Weighted cluster bounds for the extended Hubbard model on the triangular tube at n = 5/6

Spin-½ electrons move on an infinite one-dimensional lattice with sites A, B and C in each cell. Each cell's bonds, with the far end's cell offset in brackets, are of two types:
  α (legs): A–A(1), B–B(1), C–C(1)
  β (rungs): A–B, A–C, B–C
Each site has four bonds.

  H = Σ_bonds [−t T_ij + V n_i n_j] + Σ_sites U d_i,

with T_ij = Σ_σ (c†_iσ c_jσ + h.c.), n_i = n_i↑ + n_i↓ and d_i = n_i↑ n_i↓. Here t = 1, V = 1.5 and U = 16. There are n = 5/6 electrons per site, or 5/2 per cell, and e is the ground-state energy per site. How well do clusters of 2 to 8 sites bound e from below?

Bounds are rounded outwards (lower ones down, upper ones up), and levels are rounded down unless marked “about”. Unless stated otherwise, gaps and percentages come from the printed numbers.

Single bonds. Sharing each site's terms equally among its bonds writes H − μ Σ n_i, with μ = 5.6, as a sum of two-site operators h.
  α, 3 per cell: h = −T_12 + 1.5 n_1 n_2 + 4(d_1 + d_2) − 1.4(n_1 + n_2). Its covalent and even ionic singlets form [[−1.3, −2], [−2, 1.2]]. With N = 0 to 4 electrons the lowest levels are 0, −2.4, −0.05 − 0.25√89 ≥ −2.4085, 1.8 and 8.4.
  β, 3 per cell: the same h as α.
A cell has ⟨Σ n_i⟩ = 2.5, so e ≥ [3 × (−2.4085) + 3 × (−2.4085) + 5.6 × 2.5]/3 ≥ −0.1504.

Upper bounds come from trial states. Uncorrelated sites, filled at random so as to minimize just the on-site terms, have energy 25/12. A Hartree–Fock state in a quadrupled cell (local spins up to 0.47, a net spin of 0.08 per site, densities that differ by up to 0.22 on equivalent sites) gives e ≤ 1.5047. Matrix-product states of bond dimension 16, 40 and 100 give e ≤ 1.3523, 1.3342 and 1.3260. A gap is the distance from a lower bound to 1.3260, relative to the energy 25/12 − 1.3260 ≈ 0.7573 gained over the uncorrelated sites.

Anderson's clusters. Averaging a ground state over the lattice's symmetries keeps its energy and gives equivalent terms equal means. All sites are equivalent. So if a cluster operator h has the same total coefficient, for each type of term, as one cell of H − μ Σ n_i, then 3e − 2.5μ = ⟨h⟩, which is at least the lowest level λ of h over all sectors of particle number and Sᶻ. Each bound has its own best μ, and a cluster's means refer to a mixture of the lowest states of h with the right density. The table gives the lower bound on e when each total is shared equally, and when the shares are optimized. Sites are named by position, so B1 is site B of cell 1.
row | sites | shape | bonds | largest sector | equal weights | optimized | gap | seconds
(a) | A0 B0 A1 | path | 1α 1β | 9 | 0.2478 | 0.4035 | 122% | <0.1
(b) | A0 B0 C0 A1 | triangle, one dangling site | 1α 3β | 36 | 0.2744 | 0.7383 | 78% | 0.1
(c) | A0 B0 C0 A1 B1 | triangle, 4-ring | 2α 4β | 100 | 0.7605 | 0.9703 | 47% | 0.2
(d) | A0 A1 B1 C1 A2 | triangle, two dangling sites | 2α 3β | 100 | 0.2260 | 0.9395 | 51% | 0.2
(e) | A0 B0 C0 A1 B1 C1 | two triangles, three 4-rings | 3α 6β | 400 | 1.0910 | 1.0910 | 31% | 0.2
(f) | A0 B0 A1 B1 C1 A2 | triangle, 4-ring, one dangling site | 3α 4β | 400 | 0.5826 | 1.0569 | 36% | 1
(g) | A0 B0 C0 A1 B1 C1 A2 | two triangles, three 4-rings, one dangling site | 4α 6β | 1225 | 0.9680 | 1.1444 | 24% | 2
(h) | A0 B0 A1 B1 C1 A2 B2 | triangle, two 4-rings | 4α 5β | 1225 | 0.7568 | 1.1357 | 25% | 2
(i) | A0 B0 C0 A1 B1 C1 A2 B2 | two triangles, four 4-rings | 5α 7β | 4900 | 1.0431 | 1.1883 | 18% | 14
With equal weights (d), (f), (g), (h) and (i) each lose to some smaller cluster. Optimized, (g) with 7 sites beats every equal-weight row.

Number the sites as listed, from 1. Row (a) has bonds α 13, β 12. Its optimized weights, at μ = 8.23, round to
  h = −3 T_13 − 3 T_12 + 25.28 d_1 + 11.36 d_2 + 11.36 d_3 + 4.5 n_1 n_3 + 4.5 n_1 n_2 − 12.35 n_1 − 6.17 n_2 − 6.17 n_3.
With 0, 1, 2, … electrons the lowest levels are about 0.00, −14.51, −19.366, −19.363, −11.44, 2.68, 34.62. The proved minimum gives e ≥ [−19.3659 + 8.23 × 2.5]/3 ≥ 0.4030. A separate certificate, not shown, has less rounded coefficients, and its own minimum over all particle numbers gives 0.4035.

Row (c) has bonds α 14 25, β 12 13 23 45. Its optimized weights, at μ = 7.99, round to
  h = −3(T_14 + T_25)/2 − 1.21 T_12 − 0.62(T_13 + T_23)/2 − 1.17 T_45 + 26.37(d_1 + d_2)/2 + 0.69 d_3 + 20.94(d_4 + d_5)/2 + 4.5(n_1 n_4 + n_2 n_5)/2 + 2.47 n_1 n_2 + 1.66(n_1 n_3 + n_2 n_3)/2 + 0.37 n_4 n_5 − 14.41(n_1 + n_2)/2 − 1.76 n_3 − 7.8(n_4 + n_5)/2.
The levels are about 0.00, −9.01, −14.96, −16.58, −17.065, −17.065, −16.43, −7.75, 2.37, 17.38, 36.06. The proved minimum gives e ≥ [−17.0649 + 7.99 × 2.5]/3 ≥ 0.9700. A separate certificate with less rounded coefficients gives 0.9703.

Row (f) has bonds α 13 24 36, β 12 34 35 45. Its optimized weights, at μ = 8.11, round to
  h = −1.24 T_13 − 0.98 T_24 − 0.78 T_36 − 0.87 T_12 − 1.21 T_34 − 0.63 T_35 − 0.29 T_45 + 7.39 d_1 + 4.87 d_2 + 19.99 d_3 + 9.38 d_4 + 3.3 d_5 + 3.07 d_6 + 2.87 n_1 n_3 − 0.91 n_2 n_4 + 2.54 n_3 n_6 − 1.52 n_1 n_2 + 2.92 n_3 n_4 + 2.59 n_3 n_5 + 0.51 n_4 n_5 − 2.26 n_1 + 1.56 n_2 − 13.64 n_3 − 3.71 n_4 − 3.45 n_5 − 2.83 n_6.
The levels are about 0.00, −14.01, −16.22, −16.65, −17.107, −17.105, −17.101, −14.94, −11.92, −8.36, −3.27, 6.95, 35.34. The proved minimum gives e ≥ [−17.1072 + 8.11 × 2.5]/3 ≥ 1.0559. A separate certificate with less rounded coefficients gives 1.0569.

Row (h) has bonds α 13 24 36 47, β 12 34 35 45 67. In its certificate, at μ = 7.54, h is the sum over rows of the coefficient times the average of the operators.
operators | equal share | mean at equal shares (uncertified) | optimized coefficient, rounded
T_ij on β bonds, total −3:
  T_12, T_67 | 2/5 | 0.67 | −0.99
  T_34 | 1/5 | 0.86 | −1.01
  T_35, T_45 | 2/5 | 0.79 | −1
d_i, total 48:
  d_1, d_2, d_6, d_7 | 4/7 | 0.02 | 16.39
  d_3, d_4 | 2/7 | 0.01 | 27.36
  d_5 | 1/7 | 0.05 | 4.25
n_i n_j on β bonds, total 4.5:
  n_1 n_2, n_6 n_7 | 2/5 | 0.89 | −0.47
  n_3 n_4 | 1/5 | 0.12 | 2.43
  n_3 n_5, n_4 n_5 | 2/5 | 0.45 | 2.54
n_i, total −22.62:
  n_1, n_2, n_6, n_7 | 4/7 | 0.96 | −4.81
  n_3, n_4 | 2/7 | 0.51 | −15.07
  n_5 | 1/7 | 0.97 | −2.74
The terms that leave no choice add −3(T_13 + T_24 + T_36 + T_47)/4 + 4.5(n_1 n_3 + n_2 n_4 + n_3 n_6 + n_4 n_7)/4.
The levels are about 0.00, −8.79, −13.75, −14.42, −15.01, −15.441, −15.443, −15.13, −11.82, −8.43, −4.66, −0.40, 4.51, 19.62, 38.76. The proved minimum gives e ≥ [−15.4432 + 7.54 × 2.5]/3 = 1.1356. A separate certificate with less rounded coefficients gives 1.1357. Equal weights let ⟨n_1 n_2⟩ exceed ⟨n_3 n_4⟩ by 0.77, and the optimum brings both to about 0.66.

Reweighting (h) gains 0.3789, or 67% of its gap at equal weights. By the unrounded bounds of separate runs, reweighting only n_i gives 80% of that gain, only n_i n_j gives 75%, only d_i gives 3% and only T_ij gives 3%. Reweighting all but n_i gives 93%, all but n_i n_j gives 99%, all but d_i gives 85% and all but T_ij gives 95%.

The gap 0.1903 of (h) splits among the terms of H by the difference of their uncertified means:
term | coefficient per site | mean in the bound | in the best trial state | part of the gap
T_ij on α bonds | −1 | 0.526 | 0.314 | 0.212
T_ij on β bonds | −1 | 0.590 | 0.561 | 0.029
d_i | 16 | 0.018 | 0.013 | −0.080
n_i n_j on α bonds | 1.5 | 0.656 | 0.673 | 0.026
n_i n_j on β bonds | 1.5 | 0.657 | 0.659 | 0.003

Result: 1.1883 ≤ e ≤ 1.3260, a gap of 18%. The lower bound comes from row (i), by a separate certificate that is not shown. The best mean-field energy found, 1.5047, is too high by 0.1787 to 0.3164.